Casimir inequalities for the spin-(3/2, 1, 1, ½) Heisenberg chain of linked squares

Each cell n ∈ ℤ has spins aₙ, bₙ, cₙ and dₙ of lengths 3/2, 1, 1 and ½ (ħ = 1), and

H = Σₙ [2 (aₙ·bₙ + aₙ·cₙ + bₙ·dₙ + cₙ·dₙ) + dₙ·aₙ₊₁].

Bound the ground-state energy per cell, e, in exact rationals by adding angular momenta.

Bounds and percentage ranges are rounded outwards (lower ends down, upper ends up). The gap and percentages come from the printed bounds.

Averaged over n, let x = ⟨aₙ·bₙ + aₙ·cₙ⟩/2, y = ⟨bₙ·dₙ + cₙ·dₙ⟩/2 and z = ⟨dₙ·aₙ₊₁⟩, so that e = 4x + 4y + z. A block here is two groups of spins, with one coupling inside each and one between them. The pairs in a group of total length A add up to [A(A + 1) − Σs(s + 1)]/2, and groups of lengths A ≥ B have a scalar product in [−B(A + 1), AB]. A block's lowest level, averaged over its images under the lattice's symmetries, is a linear inequality on the means, and a linear program combines these.

Single bonds give x ≥ −5/2, y ≥ −1 and z ≥ −5/4, so e ≥ −10 − 4 − 5/4 = −61/4 = −15.25.

Blocks of three spins:
- a₁·(b₁ + c₁) ≥ −3/2×(2 + 1), so x ≥ −9/4 (the last optimum had −5/2).
- d₁·(b₁ + c₁) ≥ −½×(2 + 1), so y ≥ −3/4 (was −1).
- d₁·(c₁ + a₂) ≥ −½×(5/2 + 1), so y + z ≥ −7/4 (was −9/4).
Then e = 4x + 3y + (y + z) ≥ −9 − 9/4 − 7/4 = −13. An optimal point is x = −9/4, y = −3/4, z = −1.

Blocks of four spins:
- d₁·(b₁ + c₁ + a₂) ≥ −½×(7/2 + 1), so 2y + z ≥ −9/4 (was −5/2).
Then e = 4x + 2y + (2y + z) ≥ −9 − 3/2 − 9/4 = −51/4 = −12.75. An optimal point is x = −9/4, y = −3/4, z = −3/4. Such blocks of five or six gain nothing in x, y and z alone.

All two-group blocks of up to six among seven consecutive spins (ordered a₁, b₁, c₁, d₁, a₂, …), with 16 unknowns, stay at −51/4.

From above, take products of blocks in which two groups at full length are coupled to their least total spin. The projection theorem gives the moments, and a bond between blocks has their product. Periods of 1 and 2 cells were searched.
- Single spins, repeated every two cells: point a₁, d₁, b₂, c₂ up and b₁, c₁, a₂, d₂ down. Then x = −3/2, y = −1/2 and z = −3/4, so e ≤ −35/4 = −8.75.
- Pairs: nothing lower was found.
- Up to five spins, repeated every cell: couple a₁ + d₁ (spin 2) with b₁ + c₁ (spin 2) to a singlet, so that, for example, ⟨a₁·b₁⟩ = −9/4 and ⟨b₁·d₁⟩ = −3/4. Then x = −9/4, y = −3/4 and z = 0, so e ≤ −12.

Numerically, weighted clusters of 9 spins certify e ≥ −12.206 (0.2 s for the best cluster tried), and a matrix-product state of bond dimension 32 certifies e ≤ −12.177 (0.8 s). The gap between the rational bounds −51/4 and −12 is 0.750, about 6.2% of |e| ≈ 12.177. By the numerical bounds, the rational lower bound's own error is 72 to 77% of that gap.

The matrix-product state has x = −2.2289, y = −0.7257 and z = −0.3589 (uncertified). Its excess over −51/4 is the sum of each inequality's slack times its multiplier:

inequality | slack | multiplier | product
x ≥ −9/4 | 0.0211 | 4 | 0.0844
y ≥ −3/4 | 0.0243 | 2 | 0.0486
2y + z ≥ −9/4 | 0.4397 | 1 | 0.4397

These products, from the rounded means, add up to 0.5727.

With coupling J on the z bonds, e = 4x + 4y + Jz. Other blocks then matter too:
- a₂·(d₁ + b₂ + c₂) ≥ −3/2×(5/2 + 1), so 2x + z ≥ −21/4.

J | optimal x, y, z | e ≥
0 to 4 | −9/4, −3/4, −3/4 | −12 − (3/4)J
4 to 8 | −2, −1/2, −5/4 | −10 − (5/4)J